Is there a gap in a four-state chain with the moves 02 ↔ 11 ↔ 20 and 12 ↔ 30?

Each site of an infinite chain has the states |0⟩, |1⟩, |2⟩, |3⟩, and H = Σhᵢ, where hᵢ acts on 2 consecutive sites as P₁ + P₂ + 2P₃, with orthogonal projectors on
P₁: |02⟩ − 3|11⟩ + 2|20⟩
P₂: |12⟩ + 2|30⟩
P₃: |32⟩
Bound Δ, the infimum of the positive spectrum over all finite defects and domain walls between zero-energy states.

All bounds are rounded outwards (lower ones down, upper ones up). The percentage width comes from the printed bounds, as does the percentage after “at least”, which is rounded down.

The moves conserve the count N(1) + 2N(2) + 3N(3). Up to period 3, the repeating patterns on which no term acts are 0, 2, 3, 01, 13, 001, 031 and 133.

Upper bounds. H maps a finite defect in such patterns only to other shapes and positions of it, and any positive level among these is at least Δ (z is the Bloch phase per step, tried at ±1). A search of hundreds of defects for low levels gave these examples:
- …000 2 000… and …000 11 000… form a closed class, which travels in steps of 1. On it 14H = [[5+2z+2z⁻¹,−3−6z⁻¹], [−3−6z,9]]. At z = −1 there is 1 zero mode, and the next level is 5/7.
- …333 02 333…, …333 11 333…, …333 20 333… and …333 122 333… form a closed class, which stays in place. On it 70H = [[61,−15,10,28], [−15,45,−30,0], [10,−30,160,0], [28,0,0,14]]. Here there is 1 zero mode, and the next level is at most 0.5033, a root of 35x³ − 140x² + 153x − 46.
- …333 0001 333… belongs to a closed class of 12 shapes, which stays in place. Here there are 4 zero modes, and the next level is at most 0.1049.
- …222 0101… reaches more than 1000 shapes. Keeping 3, 10, 40, 200, 1000 of them, always adding the narrowest neighbour (widths up to 2, 4, 6, 9, 13), and minimizing ⟨H²⟩/⟨H⟩, which ignores zero modes, gives Δ ≤ 0.342, 0.283, 0.1000, 0.0933, 0.0925.

On 3 sites, h₁+h₂ splits the strings on which it acts into connected classes:
002 011 020 110 200: [[1,−3,2,0,0], [−3,9,−6,0,0], [2,−6,5,−3,2], [0,0,−3,9,−6], [0,0,2,−6,4]]/14, eigenvalues 0 (×3), 6/7, 8/7
012 030 (and 4 more with this spectrum): [[1,2], [2,4]]/5, eigenvalues 0, 1
021 102 111 120 201 300: [[5,0,−15,0,10,0], [0,5,−15,10,0,0], [−15,−15,90,−30,−30,0], [0,10,−30,34,0,28], [10,0,−30,0,20,0], [0,0,0,28,0,56]]/70, characteristic polynomial x³(x − 1)(980x² − 1960x + 519), eigenvalues 0 (×3), (70 − √2305)/70, 1, (70 + √2305)/70
022 112 130 202 211 220: [[5,−15,0,10,0,0], [−15,59,28,−30,0,0], [0,28,56,0,0,0], [10,−30,0,25,−15,10], [0,0,0,−15,45,−30], [0,0,0,10,−30,20]]/70, characteristic polynomial x³(x − 1)(490x² − 980x + 417), eigenvalues 0 (×3), (70 − √730)/70, 1, (70 + √730)/70
023 113 203: [[1,−3,2], [−3,9,−6], [2,−6,4]]/14, eigenvalues 0 (×2), 1
032 (and 6 more with this spectrum): 2
122 302 311 320: [[14,28,0,0], [28,61,−15,10], [0,−15,45,−30], [0,10,−30,160]]/70, characteristic polynomial x(35x³ − 140x² + 153x − 46), eigenvalues 0, 0.503, 1.08, 2.42

Lower bounds. Let εₘ be the least nonzero level of m consecutive terms with open ends. Terms more than 1 apart commute, so their products are ≥ 0, and ‖h‖ ≤ 2. Squaring the block and adding its translates, as Knabe did, then gives Δ ≥ (mεₘ − 2)/(m − 1), which no length below makes positive. More flexibly, a semidefinite program makes Σᵢⱼhᵢhⱼ/(m − |i − j|) − γΣhᵢ/m + Y⊗1 − 1⊗Y ≥ 0 on the block, where Y acts on the excited states of m − 1 terms, within each class of strings that they connect. Over all translates Y cancels and only distant products are missing, so H² ≥ γH and Δ ≥ γ.
m | largest matrix | εₘ ≥ | in the class of | unknowns in Y | γ | seconds
2 | 6 | 0.3141 | 021 | 3 | fails (≈ −0.34) | 0.02
3 | 18 | 0.1221 | 1221 | 34 | 0.0242 | 0.2
4 | 46 | 0.1144 | 12210 | 343 | 0.0838 | 0.8
5 | 132 | 0.1048 | 122101 | 3523 | 0.0889 | 18

What mattered at m = 4. Each version of that inequality is limited by a worst block state (uncertified), whose products at distance 0, 1, … add up to about the best γ, in units of its energy. With Y = 0 it has 14, 54, 31, 1% of its energy on successive terms, whereas Y forces equal shares.
version | % of its energy in the leading parts of h | products by distance | γ
Y = 0 | P₁: 83, P₃: 11, P₂: 6 | 1.107, −1.319, ≈0, ≈0 | none
no products beyond distance 1 | P₁: 93, P₂: 5, P₃: 2 | 1.017, −1.124 | none
full | P₁: 86, P₂: 8, P₃: 6 | 1.0586, −0.9994, 0.0240, 0.0006 | 0.0838

So 0.0889 ≤ Δ ≤ 0.0925, a width of 3.9% of the upper bound. The level ε₅ exceeds Δ by at least 13%.